Anticommutators of three-fermion operators for the Hubbard model on a graph of five sites and five bonds

The number of electrons is free. H is the hopping below for each spin, plus U(n↑ − ½)(n↓ − ½) on each site. Enclose the lowest eigenvalue E₀ for
  (a) the hopping (−3c₁†c₂ − 3c₂†c₃ − c₂†c₄ − c₂†c₅ − 3c₄†c₅ + h.c.), with U = 8
  (b) the hopping (−4c₁†c₂ − 4c₂†c₃ − c₂†c₄ − c₂†c₅ − c₄†c₅ + h.c.), with U = 24, 16, 24, 24, 24 site by site
  (c) the hopping (−3c₁†c₂ − 3c₂†c₃ − c₂†c₄ − c₂†c₅ − 2c₄†c₅ + h.c.), with U = 8, 8, 8, 16, 16 site by site
  (d) the hopping (−3c₁†c₂ − 3c₂†c₃ − 4c₂†c₄ − 4c₂†c₅ − 4c₄†c₅ + h.c.), with U = 16, 8, 16, 8, 8 site by site

Bounds are rounded outwards (lower ones down, upper ones up). Percentages come from the rounded numbers as printed.

(a) For the annihilator χ of one site and spin, let ζ = 2n − 1 for the opposite spin there. Let η be (U/8)ζχ plus each neighbour's annihilator times a share of that bond's hopping. Then η†η + ηη† is the number r², the sum of the squared coefficients. With A = rχ + η and B = rχ − η, A†A + BB† = 2r(r + K), where K is the site's shares of the bonds plus half its interaction. So K ≥ −r. Take
  at c₁, η = ζc₁ − c₂, r² = 1 + 1 = 2
  at c₂, η = ζc₂ − 2c₁ − 2c₃ − (1/2)c₄ − (1/2)c₅, r² = 1 + 4 + 4 + 1/4 + 1/4 = 19/2
  at c₃, η = ζc₃ − c₂, r² = 1 + 1 = 2
  at c₄, η = ζc₄ − (1/2)c₂ − (3/2)c₅, r² = 1 + 1/4 + 9/4 = 7/2
  at c₅, η = ζc₅ − (1/2)c₂ − (3/2)c₄, r² = 1 + 1/4 + 9/4 = 7/2
Each bond's two shares add up to its hopping, so H is the sum of the K over sites and spins, and E₀ ≥ −2(√2 + √38/2 + √2 + √14/2 + √14/2) = −4√2 − 2√14 − √38 ≥ −19.3046.

For an upper bound, use a product of dimers, between which hopping has mean 0. A dimer with hopping t and repulsions U and U′ has the ground-state energy −√(4t² + (U + U′)²/16), and a lone electron has −U/4. Take the dimers 2–3 and 4–5, and one electron on each remaining site. Then E₀ ≤ −√(36 + 16) − √(36 + 16) − 2 = −2 − 4√13 ≤ −16.4222.

Hence −19.3046 ≤ E₀ ≤ −16.4222, a gap of 45% of the trial energy's depth below the level of separate atoms (at −10). Numerically (uncertified) E₀ ≈ −18.1769, so the upper bound has 61% of the slack.

(b) Take
  at c₁, η = 3ζc₁ − 2c₂, r² = 9 + 4 = 13
  at c₂, η = 2ζc₂ − 2c₁ − 2c₃ − (1/2)c₄ − (1/2)c₅, r² = 4 + 4 + 4 + 1/4 + 1/4 = 25/2
  at c₃, η = 3ζc₃ − 2c₂, r² = 9 + 4 = 13
  at c₄, η = 3ζc₄ − (1/2)c₂ − (1/2)c₅, r² = 9 + 1/4 + 1/4 = 19/2
  at c₅, η = 3ζc₅ − (1/2)c₂ − (1/2)c₄, r² = 9 + 1/4 + 1/4 = 19/2
So E₀ ≥ −2(√13 + 5√2/2 + √13 + √38/2 + √38/2) = −5√2 − 4√13 − 2√38 ≥ −33.8222.

Take the dimers 2–3 and 4–5, and one electron on each remaining site. Then E₀ ≤ −√(64 + 100) − √(4 + 144) − 6 = −6 − 2√37 − 2√41 ≤ −30.9717.

Hence −33.8222 ≤ E₀ ≤ −30.9717, a gap of 96% of the trial energy's depth below the level of separate atoms (at −28). Numerically E₀ ≈ −32.4292, so the upper bound has 51% of the slack.

(c) Take
  at c₁, η = ζc₁ − c₂, r² = 1 + 1 = 2
  at c₂, η = ζc₂ − 2c₁ − 2c₃ − (1/2)c₄ − (1/2)c₅, r² = 1 + 4 + 4 + 1/4 + 1/4 = 19/2
  at c₃, η = ζc₃ − c₂, r² = 1 + 1 = 2
  at c₄, η = 2ζc₄ − (1/2)c₂ − c₅, r² = 4 + 1/4 + 1 = 21/4
  at c₅, η = 2ζc₅ − (1/2)c₂ − c₄, r² = 4 + 1/4 + 1 = 21/4
So E₀ ≥ −2(√2 + √38/2 + √2 + √21/2 + √21/2) = −4√2 − 2√21 − √38 ≥ −20.9865.

Take the dimers 2–3 and 4–5, and one electron on each remaining site. Then E₀ ≤ −√(36 + 16) − √(16 + 64) − 2 = −2 − 4√5 − 2√13 ≤ −18.1553.

Hence −20.9865 ≤ E₀ ≤ −18.1553, a gap of 68% of the trial energy's depth below the level of separate atoms (at −14). Numerically E₀ ≈ −19.8568, so the upper bound has 60% of the slack.

(d) Take
  at c₁, η = 2ζc₁ − c₂, r² = 4 + 1 = 5
  at c₂, η = ζc₂ − 2c₁ − 2c₃ − (5/2)c₄ − (5/2)c₅, r² = 1 + 4 + 4 + 25/4 + 25/4 = 43/2
  at c₃, η = 2ζc₃ − c₂, r² = 4 + 1 = 5
  at c₄, η = ζc₄ − (3/2)c₂ − 2c₅, r² = 1 + 9/4 + 4 = 29/4
  at c₅, η = ζc₅ − (3/2)c₂ − 2c₄, r² = 1 + 9/4 + 4 = 29/4
So E₀ ≥ −2(√5 + √86/2 + √5 + √29/2 + √29/2) = −4√5 − 2√29 − √86 ≥ −28.9883.

Take the dimers 1–2 and 4–5, and one electron on each remaining site. Then E₀ ≤ −√(36 + 36) − √(64 + 16) − 4 = −4 − 6√2 − 4√5 ≤ −21.4295.

Hence −28.9883 ≤ E₀ ≤ −21.4295, a gap of 102% of the trial energy's depth below the level of separate atoms (at −14). Numerically E₀ ≈ −25.3326, so the upper bound has 52% of the slack.